Free energy of a lattice gas with plaquette interactions

Each site of the infinite square lattice is empty (0) or occupied (1). Every 2×2 block has Boltzmann weight 1 with no particle, one particle or just a pair along x; 2 with three particles; and is otherwise forbidden. Bound κ = lim Z^(1/N), where Z sums these weights on a rectangle of N sites with free boundaries. The free energy per site is −kT ln κ.

Bounds are rounded outwards (lower ones down, upper ones up). Gaps and percentages come from the printed numbers.

Let λₙ and μₙ be the growth factors of Z per row on an open strip and on a cylinder, with rows of n sites along x. Building Z column by column instead uses a matrix S that is symmetric, because the weights are mirror symmetric. Rayleigh's principle for S, with half of a strip as trial vector, gives κ^(n−m) ≥ λₙ/λₘ for odd m < n, and tr Sⁿ gives κⁿ ≤ μₙ for even n (Calkin–Wilf).

Each growth factor is the top eigenvalue of a transfer matrix T. Rows equivalent under spatial symmetry form one class, as do those joined by a slash, which continue alike. Entry (i, j) sums the weights of all rows of class j that can follow one of class i. Rows that are forbidden, or that nothing can follow, are left out.

Strip of 1, on 0, 1: T = [1 1; 1 1], so λ₁ = 2.
Strip of 2, on 00, 01, 11: T = [1 2 1; 1 0 2; 1 4 0] has the characteristic factor x² − x − 11, so λ₂ = (1 + 3√5)/2 ≈ 3.8541.
Cylinder of 2, joined both ways round, on 00, 01, 11: T = [1 2 1; 1 0 4; 1 8 0] has the characteristic factor x³ − x² − 35x + 16, so μ₂ ≈ 6.2163.
Strip of 3, on 000, 001, 010/101, 011, 111: T = [1 2 2 2 1; 1 1 0 2 2; 1 0 0 0 4; 1 2 0 4 0; 1 4 8 0 0] has the characteristic factor x³ − 6x² − 42x + 225, so λ₃ ≈ 7.6437.
Cylinder of 3, on 000, 001, 011, 111: T = [1 3 3 1; 1 0 0 4; 1 0 0 0; 1 12 0 0] maps (98, 128, 13, 217) to (738, 966, 98, 1634), so 1634/217 ≤ μ₃ ≤ 966/128. Numerically, μ₃ ≈ 7.5379.
Strip of 4, on 0000, 0001, 0010, 0011, 0101, 0110, 0111, 1001, 1011, 1111: T = [1 2 2 2 2 1 2 1 2 1; 1 1 1 3 0 0 2 0 2 2; 1 1 0 0 0 0 4 0 0 4; 1 3 0 0 0 4 4 2 0 0; 1 0 0 0 0 0 0 0 0 8; 1 0 0 8 0 0 0 0 0 0; 1 2 4 4 0 0 0 0 8 0; 1 0 0 4 0 0 0 0 0 4; 1 2 0 0 0 0 8 0 0 0; 1 4 8 0 16 0 0 4 0 0] maps (7, 6, 7, 5, 9, 3, 7, 6, 5, 17) to (111, 93, 109, 77, 143, 47, 107, 95, 75, 255), so 75/5 ≤ λ₄ ≤ 143/9. Numerically, λ₄ ≈ 15.402.
Cylinder of 4, on 0000, 0001, 0011, 0101, 0111, 1111: T = [1 4 4 2 4 1; 1 1 0 0 4 4; 1 0 8 0 0 0; 1 0 0 0 0 16; 1 4 0 0 16 0; 1 16 0 32 0 0] maps (33, 42, 2, 142, 24, 215) to (804, 1031, 49, 3473, 585, 5249), so 804/33 ≤ μ₄ ≤ 1031/42. Numerically, μ₄ ≈ 24.440.
Cylinder of 6, on 000000, 000001, 000011, 000101, 000111, 001001, 001011, 001111, 010101, 010111, 011011, 011111, 111111: T = [1 6 6 6 6 3 12 6 2 6 3 6 1; 1 3 2 1 5 0 0 8 0 4 0 12 4; 1 2 9 0 8 0 8 8 0 0 0 0 0; 1 1 0 0 0 0 0 0 0 0 0 16 16; 1 5 8 0 8 4 0 0 0 0 16 16 0; 1 0 0 0 8 0 0 0 0 0 0 0 16; 1 0 4 0 0 0 0 16 0 0 0 0 0; 1 8 8 0 0 0 32 16 0 0 0 0 0; 1 0 0 0 0 0 0 0 0 0 0 0 64; 1 4 0 0 0 0 0 0 0 0 0 64 0; 1 0 0 0 32 0 0 0 0 0 0 0 0; 1 12 0 16 16 0 0 0 0 64 0 0 0; 1 24 0 96 0 48 0 0 128 0 0 0 0], so μ₆ ≈ 103.67.

Each eigenvalue lies between a Rayleigh quotient and the largest ratio (Tv)ᵢ/vᵢ of a positive vector (Collatz–Wielandt), and what follows uses those enclosures unrounded, or the exact values. The table skips some odd n, takes the best m, and gives the least gap so far in ln κ over the estimated entropy, Δ ≈ 0.14 per site.
n | m | κ ≥ | κ ≤ | gap/Δ | time
2 | 1 | 1.9270 | 2.4933 | 184% | <0.01 s
3 | 1 | 1.9549 | – | 174% | <0.01 s
4 | 3 | 2.0149 | 2.2235 | 70% | <0.01 s
5 | 3 | 2.0371 | – | 63% | <0.01 s
6 | 5 | 2.0825 | 2.1675 | 29% | <0.01 s
8 | 7 | 2.1159 | 2.1475 | 11% | <0.01 s
10 | 9 | 2.1259 | 2.1387 | 4.3% | 0.03 s
12 | 11 | 2.1285 | 2.1346 | 2.0% | 0.06 s
14 | 11 | 2.1294 | 2.1325 | 1.0% | 0.3 s
15 | 13 | 2.1299 | – | 0.87% | 0.2 s
16 | 13 | 2.1298 | 2.1314 | 0.50% | 1 s

Parity matters here: μ₃^(1/3) = 1.961 is below κ. In ln κ, the row n = 4 lies 40% of Δ below the best lower bound and 30% above the best upper one, whereas the naive λ₄^(1/4) = 1.981 lies 52% below the lower. Strips and cylinders with rows along y give 2.113 ≤ κ ≤ 2.137 up to n = 10.

Altogether 2.1299 ≤ κ ≤ 2.1314, so 0.75607 ≤ ln κ ≤ 0.75678. Averaging each interaction independently, like Pauling, gives κ ≈ 2 × 15/16 = 1.8750, whose logarithm lies 91% of Δ below the lower bound.